Testing a bound from the variance for a particle on the 3-sphere

(a) A particle on the unit 3-sphere has H = −∇² + V with V = (1/4) cos θ − 2 cos³θ (ħ²/2m = 1), where θ is the angle from a pole. E₀ is its lowest energy. The ground state has no node, so work among functions of θ alone. Here ∇²ψ = ψ″ + 2ψ′ cot θ, with weight sin²θ. With c = cos θ ∈ [−1, 1], V = c/4 − 2c³. The state ψ = 1 + 2c has mean energy η and variance σ². Let C = η − σ²/3, which is Temple's formula with the free problem's first spacing. Prove or refute the claim E₀ ≥ C.
(b) As in (a), with V = 2 cos θ − 2 cos³θ (which becomes 2c − 2c³).
(c) As in (a), with V = 9 cos θ − 2 cos³θ (which becomes 9c − 2c³).

Bounds are rounded outwards (lower ones down, upper ones up), and in the proof C is rounded towards E₀. Gaps and percentages come from the rounded numbers as printed.

(a) For ψ = 1 + 2c, (H − 1)ψ = −4c⁴ − 2c³ + c²/2 + 17c/4 − 1. Averaging over the normalized measure, ⟨cⁿ⁺²⟩/⟨cⁿ⟩ = (n + 1)/(n + 4) and odd moments vanish, so ⟨c²⟩ = 1/4, ⟨c⁴⟩ = 1/8 and ⟨c⁸⟩ = 7/128. Then
  ‖ψ‖² = ⟨4c² + 4c + 1⟩ = 1 + 1 = 2
  (ψ, (H − 1)ψ) = ⟨−8c⁵ − 8c⁴ − c³ + 9c² + 9c/4 − 1⟩ = −1 + 9/4 − 1 = 1/4
  ‖(H − 1)ψ‖² = ⟨16c⁸ + 16c⁷ − 36c⁵ − 35c⁴/4 + 33c³/4 + 273c²/16 − 17c/2 + 1⟩ = 7/8 − 35/32 + 273/64 + 1 = 323/64
so η = 1 + (1/4)/2 = 9/8 and σ² = (323/64)/2 − (1/8)² = 321/128. So C = 9/8 − (321/128)/3 = 37/128 > 0.289. Temple's inequality would need a proof that the rest of the spectrum in this sector lies above 9/8 + 3 = 33/8.

Take ψ = 1 + c/4, so that ψ′ = −(1/4) sin θ. Averaging over the normalized measure, ⟨cⁿ⁺²⟩/⟨cⁿ⟩ = (n + 1)/(n + 4) and odd moments vanish, so ⟨c²⟩ = 1/4 and ⟨c⁴⟩ = 1/8. Then
  norm = ⟨c²/16 + c/2 + 1⟩ = 1/64 + 1 = 65/64
  kinetic = ⟨−c²/16 + 1/16⟩ = −1/64 + 1/16 = 3/64
  potential = ⟨−c⁵/8 − c⁴ − 127c³/64 + c²/8 + c/4⟩ = −1/8 + 1/32 = −3/32
and E₀ ≤ (3/64 − 3/32)/(65/64) = −3/65 < −0.046. That is less than C, so the claim is false.

A valid lower bound. For real W(θ), integrating ‖ψ′ + Wψ‖² by parts gives H = A†A + U, with A = d/dθ + W and U = V + div W − W², where div W = W′ + 2W cot θ. As A†A ≥ 0, E₀ ≥ inf U, and a number lies under U if the difference can be written with no negative term. With W = (bc² + a) sin θ, U = b²c⁶ + (2ab − b²)c⁴ + (5b − 2)c³ + (a² − 2ab)c² + (3a − 2b + 1/4)c − a², and inf U is largest near a = 0.184 and b = 0.396. For W = (2c²/5 + 11/60) sin θ,
  div W = 2c³ − c/4 and W² = −4c⁶/25 + c⁴/75 + 407c²/3600 + 121/3600
  U = 4c⁶/25 − c⁴/75 − 407c²/3600 − 121/3600
  U + 23/300 = 4c⁶/25 − c⁴/75 − 407c²/3600 + 31/720 = (c² − 1/2)²(4c²/25 + 11/75) + (23/3600)(1 − c²) ≥ 0
so E₀ ≥ −23/300 > −0.077.

So −0.077 ≤ E₀ ≤ −0.046, a gap of 1.8% of the zero-point energy (1.70). Numerically (uncertified) E₀ ≈ −0.0513. On the same scale the lower bound misses it by 1.5%, and the upper by 0.31%. C ≈ 0.2891 lies above the numerical E₀ by 20% of that scale. The next level in this sector is near 2.97, against η ≈ 1.13.

(b) For ψ = 1 + 2c, (H − 2)ψ = −4c⁴ − 2c³ + 4c² + 4c − 2. Averaging over the normalized measure, ⟨cⁿ⁺²⟩/⟨cⁿ⟩ = (n + 1)/(n + 4) and odd moments vanish, so ⟨c²⟩ = 1/4, ⟨c⁴⟩ = 1/8, ⟨c⁶⟩ = 5/64 and ⟨c⁸⟩ = 7/128. Then
  ‖ψ‖² = ⟨4c² + 4c + 1⟩ = 1 + 1 = 2
  (ψ, (H − 2)ψ) = ⟨−8c⁵ − 8c⁴ + 6c³ + 12c² − 2⟩ = −1 + 3 − 2 = 0
  ‖(H − 2)ψ‖² = ⟨16c⁸ + 16c⁷ − 28c⁶ − 48c⁵ + 16c⁴ + 40c³ − 16c + 4⟩ = 7/8 − 35/16 + 2 + 4 = 75/16
so η = 2 and σ² = (75/16)/2 = 75/32. So C = 2 − (75/32)/3 = 39/32 > 1.218. Temple's inequality would need a proof that the rest of the spectrum in this sector lies above 2 + 3 = 5.

Take ψ = 1 − c/3, so that ψ′ = (1/3) sin θ. Averaging over the normalized measure, ⟨cⁿ⁺²⟩/⟨cⁿ⟩ = (n + 1)/(n + 4) and odd moments vanish, so ⟨c²⟩ = 1/4 and ⟨c⁴⟩ = 1/8. Then
  norm = ⟨c²/9 − 2c/3 + 1⟩ = 1/36 + 1 = 37/36
  kinetic = ⟨−c²/9 + 1/9⟩ = −1/36 + 1/9 = 1/12
  potential = ⟨−2c⁵/9 + 4c⁴/3 − 16c³/9 − 4c²/3 + 2c⟩ = 1/6 − 1/3 = −1/6
and E₀ ≤ (1/12 − 1/6)/(37/36) = −3/37 < −0.081. That is less than C, so the claim is false.

A valid lower bound. With W = (kc² + bc + a) sin θ, U = k²c⁶ + 2bkc⁵ + (2ak + b² − k²)c⁴ + (2ab − 2bk + 5k − 2)c³ + (a² − 2ak − b² + 4b)c² + (−2ab + 3a − 2k + 2)c − a² − b, and inf U is largest near a = −0.379, b = −0.0372 and k = 0.379. For W = (3c²/8 − 3c/80 − 3/8) sin θ,
  div W = 15c³/8 − 3c²/20 − 15c/8 + 3/80 and W² = −9c⁶/64 + 9c⁵/320 + 2691c⁴/6400 − 9c³/160 − 2691c²/6400 + 9c/320 + 9/64
  U = 9c⁶/64 − 9c⁵/320 − 2691c⁴/6400 − 11c³/160 + 1731c²/6400 + 31c/320 − 33/320
  U + 9/80 = (c + 1)(1 − c)[(c + 1/5)²[(c + 1)(9/40 − 9c/64) + 1781/190400] + (529/30464)(c − 4/575)²] ≥ 0
so E₀ ≥ −9/80 > −0.113.

So −0.113 ≤ E₀ ≤ −0.081, a gap of 4.7% of the zero-point energy (0.684). Numerically (uncertified) E₀ ≈ −0.0854. On the same scale the lower bound misses it by 4.0%, and the upper by 0.64%. C ≈ 1.2188 lies above the numerical E₀ by 191% of that scale. The next level in this sector is near 3.07, against η ≈ 2.00.

(c) For ψ = 1 + 2c, (H − 6)ψ = −4c⁴ − 2c³ + 18c² + 3c − 6. Averaging over the normalized measure, ⟨cⁿ⁺²⟩/⟨cⁿ⟩ = (n + 1)/(n + 4) and odd moments vanish, so ⟨c²⟩ = 1/4, ⟨c⁴⟩ = 1/8, ⟨c⁶⟩ = 5/64 and ⟨c⁸⟩ = 7/128. Then
  ‖ψ‖² = ⟨4c² + 4c + 1⟩ = 1 + 1 = 2
  (ψ, (H − 6)ψ) = ⟨−8c⁵ − 8c⁴ + 34c³ + 24c² − 9c − 6⟩ = −1 + 6 − 6 = −1
  ‖(H − 6)ψ‖² = ⟨16c⁸ + 16c⁷ − 140c⁶ − 96c⁵ + 360c⁴ + 132c³ − 207c² − 36c + 36⟩ = 7/8 − 175/16 + 45 − 207/4 + 36 = 307/16
so η = 6 + (−1)/2 = 11/2 and σ² = (307/16)/2 − (1/2)² = 299/32. So C = 11/2 − (299/32)/3 = 229/96 > 2.38. Temple's inequality would need a proof that the rest of the spectrum in this sector lies above 11/2 + 3 = 17/2.

Take ψ = 1 − c, so that ψ′ = sin θ. Averaging over the normalized measure, ⟨cⁿ⁺²⟩/⟨cⁿ⟩ = (n + 1)/(n + 4) and odd moments vanish, so ⟨c²⟩ = 1/4 and ⟨c⁴⟩ = 1/8. Then
  norm = ⟨c² − 2c + 1⟩ = 1/4 + 1 = 5/4
  kinetic = ⟨−c² + 1⟩ = −1/4 + 1 = 3/4
  potential = ⟨−2c⁵ + 4c⁴ + 7c³ − 18c² + 9c⟩ = 1/2 − 9/2 = −4
and E₀ ≤ (3/4 − 4)/(5/4) = −13/5 = −2.6. That is less than C, so the claim is false.

A valid lower bound. With W = a sin θ, U = −2c³ + a²c² + (3a + 9)c − a², and inf U is largest near a = −1.44. For W = −(3/2) sin θ,
  div W = −9c/2 and W² = 9/4 − 9c²/4
  U = −2c³ + 9c²/4 + 9c/2 − 9/4
  U + 15/4 = −2c³ + 9c²/4 + 9c/2 + 3/2 = 2(c + 1/2)²(1 − c) + (9/4)(c + 2/3)² ≥ 0
so E₀ ≥ −15/4 = −3.75.

So −3.75 ≤ E₀ ≤ −2.60, a gap of 31% of the zero-point energy (3.76). Numerically (uncertified) E₀ ≈ −3.241. On the same scale the lower bound misses it by 14%, and the upper by 17%. C ≈ 2.385 lies above the numerical E₀ by 150% of that scale. The next level in this sector is near 3.36, against η ≈ 5.50.